Bound states of a network with twelve attractive vertices and one lead

The wires are AB, AM, EF, FG, IJ, IK, IL, JM of length 1; AD, BC, CE, FI, GH, HK, LM of length 2. A half-infinite lead starts at A. A continuous ψ has the energy ∫ψ′² + Σαψ(vertex)², with α = −2 at B, C, D, E, F, G, H, I, J, K, L and M; α = 0 at A. Count the levels λ = −κ² below the continuum, and bound them.

Bounds on λ and κ are rounded outwards (lower ones down, upper ones up), and for the supersolution κ coth κℓ is rounded down and κ/sinh κℓ up. Percentages and factors come from the printed bounds, and are rounded up.

For given vertex values, named after the vertices, the least energy is approached with ψ linear on the wires and nearly constant on the leads:

5A²/2 − B²/2 − C² − 3D²/2 − E²/2 + F²/2 − G²/2 − H² + 3I²/2 − K²/2 − L²/2 + M²/2 − 2AB − AD − 2AM − BC − CE − 2EF − 2FG − FI − GH − HK − 2IJ − 2IK − 2IL − 2JM − LM
= −(3/2)(D + A/3)² + (8/3)(A − 3B/8 − 3M/8)² − (7/8)(B + 4C/7 + 3M/7)² − (5/7)(C + 7E/10 − 3M/10)² − (3/20)(E + 20F/3 + M)² − (1/2)(G + 2F + H)² − (1/2)(H − 2F + K)² − (1/2)(L + 2I + M)² + (67/6)(F − 3I/67 − 6K/67 + 6M/67)² − (6/67)(K + 35I/3 − M)² + (47/3)(I − 3J/47)² − (3/47)(J + 47M/3)² + (50/3)M².

With nine negative squares, there are exactly nine negative levels.

Cutting every wire at its midpoint lowers all levels, and forcing ψ = 0 at a vertex's neighbours raises the lowest. Either way, each attractive vertex is left at the centre of a star, whose κ solves one equation.

vertex | cut star | pinned star
B, E, G, K, L | κ[tanh(κ/2) + tanh(κ)] = 2, κ ≤ 1.362 | κ[coth(κ) + coth(2κ)] = 2, κ ≥ 0.742
C, H | κ[2 tanh(κ)] = 2, κ ≤ 1.2 | κ[2 coth(2κ)] = 2, κ ≥ 0.957
D | κ[tanh(κ)] = 2, κ ≤ 2.066 | κ[coth(2κ)] = 2, κ ≥ 1.99
F, M | κ[2 tanh(κ/2) + tanh(κ)] = 2, κ ≤ 1.107 | unbound: Σ1/ℓ = 5/2 ≥ 2
I | κ[3 tanh(κ/2) + tanh(κ)] = 2, κ ≤ 0.961 | unbound: Σ1/ℓ = 7/2 ≥ 2
J | κ[2 tanh(κ/2)] = 2, κ ≤ 1.544 | unbound: Σ1/ℓ = 2 ≥ 2

So −4.27 ≤ λ₁ ≤ −3.96.

For given vertex values, the least energy plus κ²∫ψ² is a quadratic form. Its matrix Q has the diagonal α + κ×(leads) + Σκ coth κℓ and the off-diagonals −κ/sinh κℓ. At κ = 2.01, (κ coth κℓ, κ/sinh κℓ) is (2.083, 0.549) for ℓ = 1; (2.011, 0.073) for ℓ = 2. Rounded down and applied to (1, 1, 1, 20, 1, 1, 1, 1, 1, 1, 1, 1, 1), Q gives

A: 8.187×1 − 0.549×(1 + 1) − 0.073×20 = 5.629
B: 2.094×1 − 0.549×1 − 0.073×1 = 1.472
C: 2.022×1 − 0.073×(1 + 1) = 1.876
D: 0.011×20 − 0.073×1 = 0.147
E: 2.094×1 − 0.073×1 − 0.549×1 = 1.472
F: 4.177×1 − 0.549×(1 + 1) − 0.073×1 = 3.006
G: 2.094×1 − 0.549×1 − 0.073×1 = 1.472
H: 2.022×1 − 0.073×(1 + 1) = 1.876
I: 6.260×1 − 0.073×1 − 0.549×(1 + 1 + 1) = 4.54
J: 2.166×1 − 0.549×(1 + 1) = 1.068
K: 2.094×1 − 0.073×1 − 0.549×1 = 1.472
L: 2.094×1 − 0.549×1 − 0.073×1 = 1.472
M: 4.177×1 − 0.549×(1 + 1) − 0.073×1 = 3.006

Such a positive vector with no negative row (a supersolution) makes Q positive semidefinite, so λ₁ ≥ −4.0401. In general Q has one negative pivot for each level below −κ². Take the pivots from A to M.

At κ = 2 they are 8.15, 2.04, 2.00, 0.00067, 2.07, 4.00, 2.00, 2.00, 6.22, 2.10, 2.02, 2.02, 3.93, and at 1.999 the negative one is D's −0.00033, so −4.0000 ≤ λ₁ ≤ −3.9960.
At κ = 1.239 they are 5.43, 0.609, 0.441, −0.753, 0.623, 1.20, 0.212, 0.307, 3.47, 0.755, 0.307, 0.311, 0.0062, and at 1.238 the negative ones are D's −0.75 and M's −0.12, so −1.5352 ≤ λ₂ ≤ −1.5326.
At κ = 1.184 they are 5.25, 0.512, 0.312, −0.808, 0.473, 0.712, −0.265, 0.599, 3.58, 0.679, 0.367, 0.296, 0.018, and at 1.183 the negative ones are D's −0.81, G's −0.28 and M's −0.022, so −1.4019 ≤ λ₃ ≤ −1.3994.
At κ = 1.104 they are 4.99, 0.372, 0.10, −0.893, −0.092, 9.22, 0.434, 0.123, 3.25, 0.545, −0.288, 0.525, 0.087, and at 1.103 the negative ones are D's −0.89, E's −0.11, K's −0.33 and M's −0.0085, so −1.2189 ≤ λ₄ ≤ −1.2166.
At κ = 1.003 they are 4.67, 0.200, −0.298, −0.973, 0.613, 0.490, −1.12, 0.147, 2.94, 0.384, −0.380, 0.188, 0.013, and at 1.002 the negative ones are C's −0.30, D's −0.97, G's −1.2, K's −0.40 and M's −0.15, so −1.0061 ≤ λ₅ ≤ −1.0040.
At κ = 0.846 they are 4.21, −0.055, 1.70, −1.13, 0.077, −8.88, 0.222, −0.657, 2.60, 0.151, −0.675, 0.530, 0.0017, and at 0.845 the negative ones are B's −0.057, D's −1.1, F's −9.3, H's −0.67, K's −0.69 and M's −0.022, so −0.7158 ≤ λ₆ ≤ −0.7140.
At κ = 0.691 they are 3.78, −0.288, 0.045, −1.53, −2.52, 1.43, −0.659, −0.224, 2.32, −0.060, 3.46, 0.239, 0.019, and at 0.69 the negative ones are B's −0.29, D's −1.5, E's −2.7, G's −0.67, H's −0.23, J's −0.062 and M's −0.0021, so −0.4775 ≤ λ₇ ≤ −0.4761.
At κ = 0.615 they are 3.59, −0.393, −0.147, −1.21, 0.967, 0.063, −14.2, −0.529, 2.12, −0.170, 0.912, −0.051, 0.063, and at 0.614 the negative ones are B's −0.39, C's −0.15, D's −1.2, G's −20, H's −0.53, J's −0.17, L's −0.054 and M's −0.0068, so −0.3783 ≤ λ₈ ≤ −0.3769.
At κ = 0.364 they are 3.04, −0.686, −0.523, −1.43, 0.036, −25.7, −0.334, −0.199, 1.73, −0.466, 0.775, −0.279, 0.0016, and at 0.363 the negative ones are B's −0.69, C's −0.52, D's −1.4, F's −27, G's −0.34, H's −0.20, J's −0.47, L's −0.28 and M's −0.068, so −0.13250 ≤ λ₉ ≤ −0.13176.

Against those upper bounds, κ² of the deepest cut stars overstates the binding energies by at most 6.9%, 56%, 33%, 53%, 85%, a factor of 2.6, a factor of 3.9, a factor of 3.9 and a factor of 11, and the supersolution, with κ set just above the numerical ground state's, overstates the first by at most 1.2%.

With R the inverse of the zero-energy form's matrix, changing one α by −1/Rᵥᵥ makes that form singular, and a level passes through zero.

vertex | α | Rᵥᵥ | the count becomes
A | 0 | 3/50 | 10 for α < −50/3
B | −2 | −93/50 | 8 for α ≥ −136/93 ≈ −1.46
C | −2 | −137/50 | 8 for α ≥ −224/137 ≈ −1.64
D | −2 | −33/50 | 8 for α ≥ −16/33 ≈ −0.485
E | −2 | −157/50 | 8 for α ≥ −264/157 ≈ −1.68
F | −2 | 3/50 | 10 for α < −56/3
G | −2 | −133/50 | 8 for α ≥ −216/133 ≈ −1.62
H | −2 | −117/50 | 8 for α ≥ −184/117 ≈ −1.57
I | −2 | 3/50 | 10 for α < −56/3
J | −2 | −47/50 | 8 for α ≥ −44/47 ≈ −0.936
K | −2 | −77/50 | 8 for α ≥ −104/77 ≈ −1.35
L | −2 | −97/50 | 8 for α ≥ −144/97 ≈ −1.48
M | −2 | 3/50 | 10 for α < −56/3